Raising a 2-RDM bound without knowing the answer: 6 electrons in 9 orbitals of BeSi at 3.45 Å

BeSi, with its nuclei 3.45 Å apart along z. We keep 6 electrons in 9 localized ROHF/cc-pVTZ orbitals of the triplet, and freeze the other 12. Filled in the mean field: 1 = s(Si), 2 = s(Be). Half filled: 3 = px(Si), 4 = py(Si). Empty: 5 = pz(Si), 6 = pz(Be), 7 = outer py(Si), 8 = outer px(Si), 9 = outer dxy(Si). Outer orbitals lie beyond the valence shells.

H = Σ h_pq E_pq + ½ Σ (pq|rs)(E_pq E_rs − δ_qr E_ps), where E_pq = a_p†a_q + b_p†b_q, and a and b annihilate up and down electrons. Our bounds are for this finite model, defined by these rounded integrals, with h_pq = h_qp, (pq|rs) = (qp|rs) = (rs|pq) and all others zero. Repulsion integrals under 6 were replaced by their mean field. All energies are in millihartree.
h11 = −1907, h22 = −1290, h33 = −1536, h44 = −1536, h55 = −1568, h66 = −1140, h77 = −1002, h88 = −1002, h99 = −1186, h12 = −28, h15 = 61, h16 = 38, h25 = 84, h26 = −130, h38 = −222, h47 = −222, h56 = 47
(11|11) = 410, (11|22) = 159, (11|33) = 362, (11|44) = 362, (11|55) = 374, (11|66) = 158, (11|77) = 304, (11|88) = 304, (11|99) = 371, (22|22) = 340, (22|33) = 153, (22|44) = 153, (22|55) = 172, (22|66) = 344, (22|77) = 150, (22|88) = 150, (22|99) = 151, (33|33) = 353, (33|44) = 314, (33|55) = 323, (33|66) = 152, (33|77) = 270, (33|88) = 294, (33|99) = 345, (44|44) = 353, (44|55) = 323, (44|66) = 152, (44|77) = 294, (44|88) = 270, (44|99) = 345, (55|55) = 373, (55|66) = 172, (55|77) = 274, (55|88) = 274, (55|99) = 324, (66|66) = 374, (66|77) = 148, (66|88) = 148, (66|99) = 150, (77|77) = 262, (77|88) = 240, (77|99) = 290, (88|88) = 262, (88|99) = 290, (99|99) = 370
(13|13) = 77, (14|14) = 77, (15|15) = 81, (17|17) = 27, (18|18) = 27, (19|19) = 38, (25|25) = 13, (26|26) = 74, (34|34) = 20, (35|35) = 20, (37|37) = 8, (38|38) = 51, (39|39) = 59, (45|45) = 20, (47|47) = 51, (48|48) = 8, (49|49) = 59, (57|57) = 7, (58|58) = 7, (59|59) = 9, (78|78) = 14, (79|79) = 20, (89|89) = 20
(11|16) = −22, (11|25) = −36, (11|26) = 31, (11|38) = 91, (11|47) = 91, (11|56) = 7, (22|15) = −30, (22|16) = 11, (22|25) = 32, (22|26) = 9, (22|38) = 8, (22|47) = 8, (33|16) = −18, (33|25) = −29, (33|26) = 29, (33|38) = 71, (33|47) = 66, (44|16) = −18, (44|25) = −29, (44|26) = 29, (44|38) = 66, (44|47) = 71, (55|16) = −16, (55|25) = −34, (55|26) = 35, (55|38) = 70, (55|47) = 70, (55|56) = 6, (66|15) = −32, (66|16) = 12, (66|25) = 31, (66|38) = 9, (66|47) = 9, (77|16) = −14, (77|25) = −21, (77|26) = 24, (77|38) = 50, (77|47) = 49, (88|16) = −14, (88|25) = −21, (88|26) = 24, (88|38) = 49, (88|47) = 50, (99|16) = −19, (99|25) = −29, (99|26) = 28, (99|38) = 74, (99|47) = 74
(12|15) = −13, (12|26) = 7, (13|18) = 35, (13|36) = −6, (13|49) = 59, (13|68) = −9, (13|79) = 25, (14|17) = 35, (14|39) = 59, (14|46) = −6, (14|67) = −9, (14|89) = 25, (15|26) = −10, (16|38) = −9, (16|47) = −9, (17|39) = 26, (17|89) = 20, (18|49) = 26, (18|79) = 20, (19|34) = 27, (19|37) = 12, (19|48) = 12, (19|78) = 20, (25|38) = −9, (25|47) = −9, (26|56) = 9, (34|37) = 7, (34|48) = 7, (34|78) = 15, (35|58) = 6, (37|48) = 8, (38|47) = 39, (39|67) = −7, (39|89) = 22, (45|57) = 6, (49|68) = −7, (49|79) = 22

We want a good lower bound on the energy E of the lowest triplet, and will compare with a trial state only at the end. The variational 2-RDM (two-electron reduced density matrix) lower bound, or bootstrap, is a semidefinite program. Its unknowns are the one- and two-body moments (expectation values), and it minimizes ⟨H⟩ under conditions that the true state meets. The moments that it finds, the minimizer, need not be those of any state. They can be taken real, and averaged over spin rotations and the changes of orbitals' signs that leave H unchanged. For an open shell, averaging over rotations makes the program smaller but the bound weaker. We start with the sum rules ⟨N⟩ = 6, ⟨E_pq N⟩ = 6⟨E_pq⟩ and ⟨S²⟩ = 2, and with ⟨O†O⟩ ≥ 0 for every O that removes two electrons (the P condition), adds two (Q) or moves one (G). At each step we try further conditions, going on to larger ones, up to a limit, if none gains much. We shortlist them by their results, and from that list keep the cheapest that gains at least two thirds as much as the best.

For orbital 1, say, α1 = a1†a1, β1 = b1†b1, α1′ = 1 − α1, n1 = E11, m1 = 2 − n1, q1 = n1 − 1, S1 is its spin, and z1, s1 and d1 project on zero, single and double occupation. Numbers are computed in floating point unless they are called proved. Proved bounds are rounded outwards. Unproved energies and gains can be off by 1 in their last digit, as we round them so that they add up. Working uses the printed numbers, an expectation value given without working uses the unrounded moments, and a 0 may be a small number rounded.

Step 1. P, Q and G give −5949.927. We show a few of the moments, rounded, in units of 10⁻⁴.
moment | meaning | minimizer
n5 | electrons in pz(Si) | 3497
n6 | electrons in pz(Be) | 1926
q3 | excess electrons in px(Si) | −1566
m2n6 | holes in s(Be) times electrons in pz(Be) | 2548
m1n5 | holes in s(Si) times electrons in pz(Si) | 1761
m2n5 | holes in s(Be) times electrons in pz(Si) | 1336
S3·S4 | spin correlation of px(Si) and py(Si) | 1592
S3·S5 | spin correlation of px(Si) and pz(Si) | 655
S4·S5 | spin correlation of py(Si) and pz(Si) | 655
E62² | a pair from s(Be) to pz(Be) | −4183
E51² | a pair from s(Si) to pz(Si) | −2880
E65 | an electron from pz(Si) to pz(Be) | −1626

Erdahl's T1 condition is ⟨O†O + OO†⟩ ≥ 0 for any sum O of products of three annihilators. The three-body terms cancel. T2 is like T1, but for products of a creator followed by two annihilators. The negative eigenvalues of the whole T1 matrix, over spin orbitals, add up to −6416 in those units, with most weight on products of the orbitals 256 (23%), 135 (7%), 145 (7%) and 156 (5%). Those of T2 add up to −21426, led by 1†26 (5%), 1†13 (3%), 1†14 (3%) and 2†25 (3%).

To find the numbered tests, we scan thousands of simple inequalities at the minimizer, and pick a few that it breaks, favouring short ones with a large estimated gain.

(1) X = n5 + n6 − m2, the electrons in s(Be), pz(Si) and pz(Be) less 2, takes integer values, so X² ≥ X.
⟨X⟩ = ⟨n5 + n6 − m2⟩ = 3497 + 1926 − 1525 = 3898
⟨X²⟩ = ⟨m2 + n5 + n6 + 2 z2 + 2 d5 + 2 d6 − 2 m2n5 − 2 m2n6 + 2 n5n6⟩ = 1525 + 3497 + 1926 + 2(633) + 2(281) + 2(565) − 2(1336) − 2(2548) + 2(586) = 3310
⟨½X(X − 1)⟩ = ½(3310) − ½(3898) = −294, which is impossible.

(2) The spin of pz(Si) can couple to s(Si) only while that holds one electron, and S1·S5 is −¾ in a singlet and ¼ in a triplet. So S1·S5 ≤ ¼ s1.
⟨¼ s1 − S1·S5⟩ = ¼(51) − 122 ≈ −109, which is impossible.

Braces limit O to some orbitals. Three sets in braces give the orbitals for each of O's three factors. Doublet or quartet limits O to that spin. We can ask that a few orbitals have a positive reduced density matrix, with only the electron numbers and spins that the other orbitals can complete. Its higher moments are new unknowns, shared with any other condition on those orbitals.
A condition's cost is its number of Lagrange multipliers: one for an equation or inequality, and r(r + 1)/2 for each spin block with r rows, which makes 10044 for P, Q and G. Its least eigenvalue is that of its matrix at the current minimizer, in the moments' units, with a row for each distinct product of operators. Its gain is the rise in the bound when we add it and solve again. A density matrix has a row for each allowed state. Higher moments are chosen to make the least eigenvalue as large as possible, even where kept conditions share them.
To search for good orbitals for a type of condition, we estimate the gains of many choices, solve with up to three of the most promising, and list the best. Other candidates may just take the orbitals of a numbered test. In all we solve with 12 conditions, and list 9.
condition | cost | least eigenvalue | gain
(1) alone | 1 | – | 0.355
(2) alone | 1 | – | 0.525
density matrix of {1,5} | 15 | −56 | 0.589
density matrix of {2,5,6} | 104 | −14 | 2.792
T1 on {5}{1,2,9}{3,4,6} | 216 | −218 | 2.222
quartet T2 on {1,2,5,6}†{1,5,6,9}{2,5,6,9} | 820 | −216 | 2.411
T1 on {1,2,3,5,6} | 875 | −274 | 3.289
density matrix of {1,3,4,9} | 879 | −7.4 | 8.034
doublet T1 on {1,9}{1,3,4,5,8}{1,3,4,5,8} | 1035 | −204 | 3.063
We keep the density matrix of {1,3,4,9}, and the bound rises to −5941.893.

Step 2. The unit is now 10⁻³. From here on we mostly pick moments that have changed a lot, or that a test below depends on.
moment | meaning | last minimizer | minimizer
m1 | holes in s(Si) | 118 | 92
S2·S3 | spin correlation of s(Be) and px(Si) | −11 | 18
S2·S4 | spin correlation of s(Be) and py(Si) | −11 | 18
S5·S6 | spin correlation of pz(Si) and pz(Be) | −19 | −37
E61 | an electron from s(Si) to pz(Be) | 33 | 34

The negative eigenvalues of T1 add up to −505, led by 256 (12%), 156 (12%), 135 (8%) and 145 (8%). Those of T2 add up to −1944, led by 1†26 (6%), 2†15 (4%), 1†16 (4%) and 2†16 (4%).

(3) An odd number of electrons in s(Be), pz(Si) and pz(Be) leaves a net spin. With Y = m2 − n5 − n6 + 1 and T = S2 + S5 + S6, Y + 2Tz is odd, so its square is at least 1, and averaging over rotations gives 3Y² + 4T² ≥ 3.
⟨Y²⟩ = ⟨1 + 3 m2 − n5 − n6 + 2 z2 + 2 d5 + 2 d6 − 2 m2n5 − 2 m2n6 + 2 n5n6⟩ = 1000 + 3(163) − 348 − 201 + 2(61) + 2(24) + 2(59) − 2(108) − 2(266) + 2(82) = 644
⟨T²⟩ = ⟨¾ s2 + ¾ s5 + ¾ s6 + 2 S2·S5 + 2 S2·S6 + 2 S5·S6⟩ = ¾(40) + ¾(299) + ¾(84) + 2(−30) + 2(8) + 2(−37) ≈ 199
⟨3Y² + 4T² − 3⟩ = 3(644) + 4(199) − 3000 = −272, which is impossible.

(4) This tests the amplitude for moving an electron from s(Si) to pz(Be) with the T2 operators u = b1†a1b3, v = b1†a3b6 and w = a6†a1a3, writing (u,v) for ⟨u†v + vu†⟩.
(u,u) = ⟨α1β1′β3 + α1′β1β3′⟩ = ⟨½ m1 − z1 − ⅔ S1·S3⟩ = ½(92) − 38 − ⅔(−1) ≈ 8.7
(v,v) = ⟨β1′α3β6 + β1α3′β6′⟩ = ⟨½ − ¼ m1 − ½ q3 − ¼ n6 + ¼ m1q3 + ¼ m1n6 + ¼ q3n6 + ⅓ S1·S3 − ⅓ S1·S6 − ⅓ S3·S6⟩ = 500 − ¼(92) − ½(−165) − ¼(201) + ¼(8) + ¼(97) + ¼(−25) + ⅓(−1) − ⅓(−5) − ⅓(−10) ≈ 534
(w,w) = ⟨α1α3α6′ + α1′α3′α6⟩ = ⟨½ − ¼ m1 + ½ q3 − ¼ n6 − ¼ m1q3 + ¼ m1n6 − ¼ q3n6 + ⅓ S1·S3 − ⅓ S1·S6 − ⅓ S3·S6⟩ = 500 − ¼(92) + ½(−165) − ¼(201) − ¼(8) + ¼(97) − ¼(−25) + ⅓(−1) − ⅓(−5) − ⅓(−10) ≈ 377
(u,v) = ⟨a3†b6†b3a1⟩ = ⟨⅙ E61 + ⅙ E61q3 + ⅓ E31E63⟩ = ⅙(34) + ⅙(7) + ⅓(148) ≈ 56
(u,w) = ⟨a6†b3†b1a3⟩ = ⟨⅙ E61 + ⅙ E61q3 + ⅓ E31E63⟩ = ⅙(34) + ⅙(7) + ⅓(148) ≈ 56
(v,w) = ⟨−a6†b6†b1a1⟩ = ⟨−½ E61²⟩ = −½(8) = −4
For O = 10u − v − w, (O,O) = 100(8.7) + 534 + 377 − 20(56) − 20(56) + 2(−4) = −467, which is impossible.

T2′ extends T2 by letting each of its two squares add its own single annihilators, on any of the same orbitals, to O.
We solve with 15 conditions, and list 10.
condition | cost | least eigenvalue | gain
(4) alone | 1 | – | 0.065
density matrix of {2,5,6} | 104 | −0.97 | 1.134
(4) for every choice of orbitals | 504 | – | 0.239
T1 on {1,2,3,5,6} | 875 | −20 | 1.974
density matrix of {1,2,5,6} | 879 | −0.68 | 4.892
doublet T1 on {1,6}{1,2,3,4,5}{2,3,4,5,6} | 1275 | −18 | 1.718
T1 on {1,6}{1,2,3,4,5}{2,3,4,5,6} | 1411 | −18 | 2.078
T2′ on {1,2,5,6}†{1,2,5}{1,2,6} | 2380 | −36 | 3.131
doublet T1 on {1,5}{1,2,3,4,5,6}{1,2,3,4,6,9} | 2485 | −18 | 1.630
T1 on {1,3,4,5,6,8} | 2695 | −18 | 1.143
We keep the density matrix of {1,2,5,6}, and the bound rises to −5937.001.

Step 3. The unit is now 10⁻⁴.
moment | meaning | last minimizer | minimizer
n5 | electrons in pz(Si) | 3478 | 810
q3 | excess electrons in px(Si) | −1655 | −203
S5·S6 | spin correlation of pz(Si) and pz(Be) | −366 | −48
E51² | a pair from s(Si) to pz(Si) | −2279 | −2709
E62² | a pair from s(Be) to pz(Be) | −4238 | −4556

The negative eigenvalues of T1 add up to −1413, led by 236 (17%), 246 (17%), 135 (13%) and 145 (13%). Those of T2 add up to −6822, led by 6†36 (5%), 6†46 (5%), 1†26 (5%) and 1†13 (4%).

(5) While pz(Si) holds one electron, the other orbitals have spin ½ or 3/2, to make 1 in all. Then S5·S = ½(S² + S5² − (S − S5)²) is 1 or −½. So S5·S ≤ s5.
⟨S5·S⟩ = ⟨¾ s5 + S1·S5 + S2·S5 + S3·S5 + S4·S5 + S5·S6 + S5·S7 + S5·S8 + S5·S9⟩ = ¾(362) + 4 + (−31) + 155 + 155 + (−48) + 3 + 3 + 0 = 512.5
⟨s5 − S5·S⟩ = 362 − 512.5 = −150.5, which is impossible.

We solve with 14 conditions, and list 11.
condition | cost | least eigenvalue | gain
(5) alone | 1 | – | 0.166
(5) for every choice of orbitals | 9 | – | 0.201
T1 on {5}{3,4,8}{1,5,6,9} | 276 | −85 | 0.536
density matrix of {1,4,6,7} | 879 | −3.4 | 1.172
quartet T2 on {1,3,7,8}†{1,3,6,7,8}{2,3,6,7,8} | 1830 | −12 | 0.112
T1 on {1,3,4,5,6,9} | 2695 | −83 | 0.510
quartet T2 on {1,4,6,7,8,9}†{1,3,4,6,7,8,9}{2,3,4,6,7,8,9} | 14196 | −18 | 0.422
T1 on {1,3,4,5,6,7,8,9} | 15792 | −94 | 1.102
T2 on {1,3,8,9}†{1,3,4,6,8}{3,4,7,8,9} | 16456 | −73 | 1.512
quartet T2 on {1,3,4,5,7,8,9}†{1,3,4,5,6,7,8,9}{2,3,4,5,6,7,8,9} | 31878 | −48 | 0.886
all of T1 | 32490 | −138 | 1.541
We keep the density matrix of {1,4,6,7}, and the bound rises to −5935.829.

Step 4.
moment | meaning | last minimizer | minimizer
d5 | pz(Si) doubly occupied | 224 | 211
q4 | excess electrons in py(Si) | −203 | −1152
s4 | py(Si) singly occupied | 9605 | 8614
S3·S5 | spin correlation of px(Si) and pz(Si) | 155 | 353
E65 | an electron from pz(Si) to pz(Be) | −419 | −708

The negative eigenvalues of T1 add up to −1611, led by 246 (18%), 236 (13%), 135 (11%) and 233 (10%). Those of T2 add up to −7201, led by 6†36 (5%), 1†13 (4%), 2†24 (4%) and 3†26 (3%).

(6) The spin of px(Si) can couple to pz(Si) only while that holds one electron. So S3·S5 ≤ ¼ s5.
⟨¼ s5 − S3·S5⟩ = ¼(1107) − 353 ≈ −76, which is impossible.

We solve with 7 conditions, and list 6.
condition | cost | least eigenvalue | gain
(6) alone | 1 | – | 0.049
(6) for every choice of orbitals | 72 | – | 0.067
density matrix of {1,3,5,6} | 879 | −5.6 | 1.323
quartet T2 on {1,6,7,8,9}†{1,3,4,5,6,7,8,9}{2,3,4,5,6,7,8,9} | 16290 | −19 | 0.179
doublet T1 | 28920 | −164 | 1.308
all of T1 | 32490 | −164 | 1.308
We keep the density matrix of {1,3,5,6}, and the bound rises to −5934.506.

We stop here, as the conditions' gains have become small next to their total so far.

How much is still missing? The bound has risen by 15.421, while the sum of T2's negative eigenvalues, in units of 10⁻³, has gone from −2143 to −585. But that sum can't see what T2 itself misses, so a small one doesn't mean a small gap. To know, we need an upper bound.
A configuration lists the number of electrons in each orbital. The upper bound comes from a trial state, here the lowest triplet eigenvector, at −5926.822. Its main configurations, with their weights rounded down, are 221100000 90.8%, 201102000 4.8%, 021120000 1.4%, 122000001 0.71%, 120200001 0.71%, 201111000 0.31%. So the gap was 23.105 and is now 7.684, with 67% of it closed.

These four additions cost 3516. Leaving out each addition in turn would lose 7.674, 3.335, 1.448 and 1.323. For comparison, P, Q and G would leave 14.528 with all of T1 at a cost of 32490, or 2.413 with all of T2′ at a cost of 332028.

For the member of the multiplet with Sz = S, which S₊ annihilates, instead of the average over rotations, P, Q and G alone would cost 29151 and leave an energy gap of 9.909.

For the conditions that we kept, the Lagrange multipliers write H as a constant plus terms with nonnegative expectation values (a sum-of-squares certificate, too long to print). Rounding them and the trial state, checking in exact arithmetic and rounding the result outwards proves −5934.507 ≤ E ≤ −5926.822.
Evaluating the certificate in the trial state shows where the remaining gap is, rounded so as to add up: 2.059 in P, 0.501 in Q, 3.196 in G, 0.554 in the density matrix of {1,3,4,9}, 0.279 in the density matrix of {1,2,5,6}, 0.666 in the density matrix of {1,4,6,7} and 0.429 in the density matrix of {1,3,5,6}.